A particle in a polyiamond of 40 triangles

·· ·· ·· ▲A ·· ·· ·· ·· ·· ··
·· ▼B ▲C ▼D ▲E ▼F ▲G ▼H ▲I ··
·· ·· ▼J ▲K ▼L ▲M ▼N ▲O ·· ▲P
·· ▼Q ▲R ▼S ▲T ▼U ▲V ▼W ▲X ▼Y
▼Z ▲a ▼b ▲c ▼d ▲e ▼f ▲g ▼h ▲i
·· ▼j ·· ▼k ·· ▼l ▲m ▼n ·· ··

These equilateral triangles of side 1 are joined along their common edges. Bound the lowest eigenvalue λ₁ of the continuum −∇² with hard walls. How fast do the bounds converge?

Bounds are rounded outwards (lower ones down, upper ones up), and the tabulated levels μ are rounded down. Gaps and errors come from the printed numbers.

The area is 10√3, so Faber–Krahn gives λ₁ ≥ 1.048. Along the three lattice directions, chord lengths ℓ are at most (5, 5, 5) in S, T, U and d; (5, 5, 4) in E and g; (5, 4, 4) in F, G, X and h. Each chord costs at least π²/ℓ², |∇ψ|² is 2/3 of the three squared derivatives' sum, and no triangle, listed or not, has a smaller Σ1/ℓ² than the first, so λ₁ ≥ (2π²/3)(1/25 + 1/25 + 1/25) ≥ 0.7895.

Crouzeix–Raviart functions are linear on each triangle and match only at edge midpoints. Their lowest level μ obeys μu = 16u − 4s, where s sums u over the other edges of an edge's two triangles. By Collatz–Wielandt, the largest s/u for any positive u on the 47 inner edges bounds μ from below:

edge | u | s | s/u ≤
AD | 16 | 23 + 35 = 58 | 3.625
BC | 12 | 23 + 21 = 44 | 3.667
CD | 23 | 16 + 12 + 21 + 35 = 84 | 3.653
CJ | 21 | 12 + 23 + 42 = 77 | 3.667
DE | 35 | 16 + 23 + 32 + 57 = 128 | 3.658
EF | 32 | 35 + 57 + 26 = 118 | 3.688
EL | 57 | 35 + 32 + 66 + 76 = 209 | 3.667
FG | 26 | 32 + 21 + 42 = 95 | 3.654
GH | 21 | 26 + 42 + 6 = 74 | 3.524
GN | 42 | 26 + 21 + 67 + 41 = 155 | 3.691
HI | 6 | 21 | 3.500
JK | 42 | 21 + 66 + 68 = 155 | 3.691
KL | 66 | 57 + 42 + 68 + 76 = 243 | 3.682
KS | 68 | 42 + 66 + 61 + 82 = 251 | 3.692
LM | 76 | 57 + 66 + 67 + 88 = 278 | 3.658
MN | 67 | 42 + 76 + 88 + 41 = 247 | 3.687
MU | 88 | 76 + 67 + 92 + 88 = 323 | 3.671
NO | 41 | 42 + 67 + 42 = 151 | 3.683
OW | 42 | 41 + 68 + 46 = 155 | 3.691
PY | 7 | 24 | 3.429
QR | 29 | 61 + 45 = 106 | 3.656
RS | 61 | 68 + 29 + 45 + 82 = 224 | 3.673
Rb | 45 | 29 + 61 + 31 + 45 = 166 | 3.689
ST | 82 | 68 + 61 + 92 + 82 = 303 | 3.696
TU | 92 | 88 + 82 + 82 + 88 = 340 | 3.696
Td | 82 | 82 + 92 + 61 + 68 = 303 | 3.696
UV | 88 | 88 + 92 + 68 + 75 = 323 | 3.671
VW | 68 | 42 + 88 + 75 + 46 = 251 | 3.692
Vf | 75 | 88 + 68 + 65 + 56 = 277 | 3.694
WX | 46 | 42 + 68 + 24 + 35 = 169 | 3.674
XY | 24 | 7 + 46 + 35 = 88 | 3.667
Xh | 35 | 46 + 24 + 38 + 20 = 128 | 3.658
Za | 12 | 31 + 12 = 43 | 3.584
ab | 31 | 45 + 12 + 12 + 45 = 114 | 3.678
aj | 12 | 12 + 31 = 43 | 3.584
bc | 45 | 45 + 31 + 61 + 29 = 166 | 3.689
cd | 61 | 82 + 45 + 29 + 68 = 224 | 3.673
ck | 29 | 45 + 61 = 106 | 3.656
de | 68 | 82 + 61 + 65 + 41 = 249 | 3.662
ef | 65 | 75 + 68 + 41 + 56 = 240 | 3.693
el | 41 | 68 + 65 + 15 = 148 | 3.610
fg | 56 | 75 + 65 + 38 + 29 = 207 | 3.697
gh | 38 | 35 + 56 + 29 + 20 = 140 | 3.685
gn | 29 | 56 + 38 + 12 = 106 | 3.656
hi | 20 | 35 + 38 = 73 | 3.650
lm | 15 | 41 + 12 = 53 | 3.534
mn | 12 | 29 + 15 = 44 | 3.667

So μ ≥ 16 − 4×207/56 = 17/14, from fg. Liu's bound 1/λ₁ ≤ 1/μ + (0.1893h)² allows for what such functions miss on triangles of side h. With h = 1 it gives λ₁ ≥ 1.163. From above, take a continuous piecewise linear ψ with these values on the lattice with h = 1/2, where dots lie on the wall:

                 ·
               ·   ·
     ·   ·   ·   2   ·   ·   ·   ·   ·
       ·   2   4   6   7   5   3   0   ·
         ·   4   9  12  12   8   ·   ·   ·
           ·   7  14  17  15   9   ·   ·   ·
     ·   ·   ·  12  18  20  16   9   ·   1   ·
       ·   3   9  16  20  20  15   8   3   ·
 ·   ·   ·   6  11  16  18  17  12   6   ·
   ·   1   2   6   9  12  14  12   7   2   ·
     ·   1   ·   3   ·   7   8   6   ·   ·   ·
       ·   ·   ·   ·   ·   3   3   ·
         ·       ·       ·   ·   ·

With Σψ² = 6124 and Σψψ′ = 16500 over neighbouring pairs, λ₁ ≤ 32(18372 − 16500)/(18372 + 16500) ≤ 1.718. On finer meshes, the same two methods give:

h | edges | μ | lower | upper | gap/upper | time
1/2 | 214 | 1.4482 | 1.4296 | 1.7066 | 16% | 20 ms
1/4 | 908 | 1.51467 | 1.5095 | 1.6156 | 6.6% | 30 ms
1/8 | 3736 | 1.541964 | 1.54063 | 1.58293 | 2.7% | 90 ms
1/16 | 15152 | 1.553309 | 1.55297 | 1.57033 | 1.1% | 1.2 s (also bounding λ₂ to λ₅)

Given λ₂ ≥ 3.26 from the last mesh, Lehmann–Goerisch with 4185 quartic functions narrows this to 1.561573 ≤ λ₁ ≤ 1.561651.

Against λ₁ ≈ 1.56161, halving h divides the lower bound's error by 2.53, 2.48 and 2.43 in turn, and the upper bound's by 2.69, 2.53 and 2.44. The widest corners are 300°, where ψ grows as r^(3/5), so the factor should tend to 2^(6/5) = 2.30 rather than 4.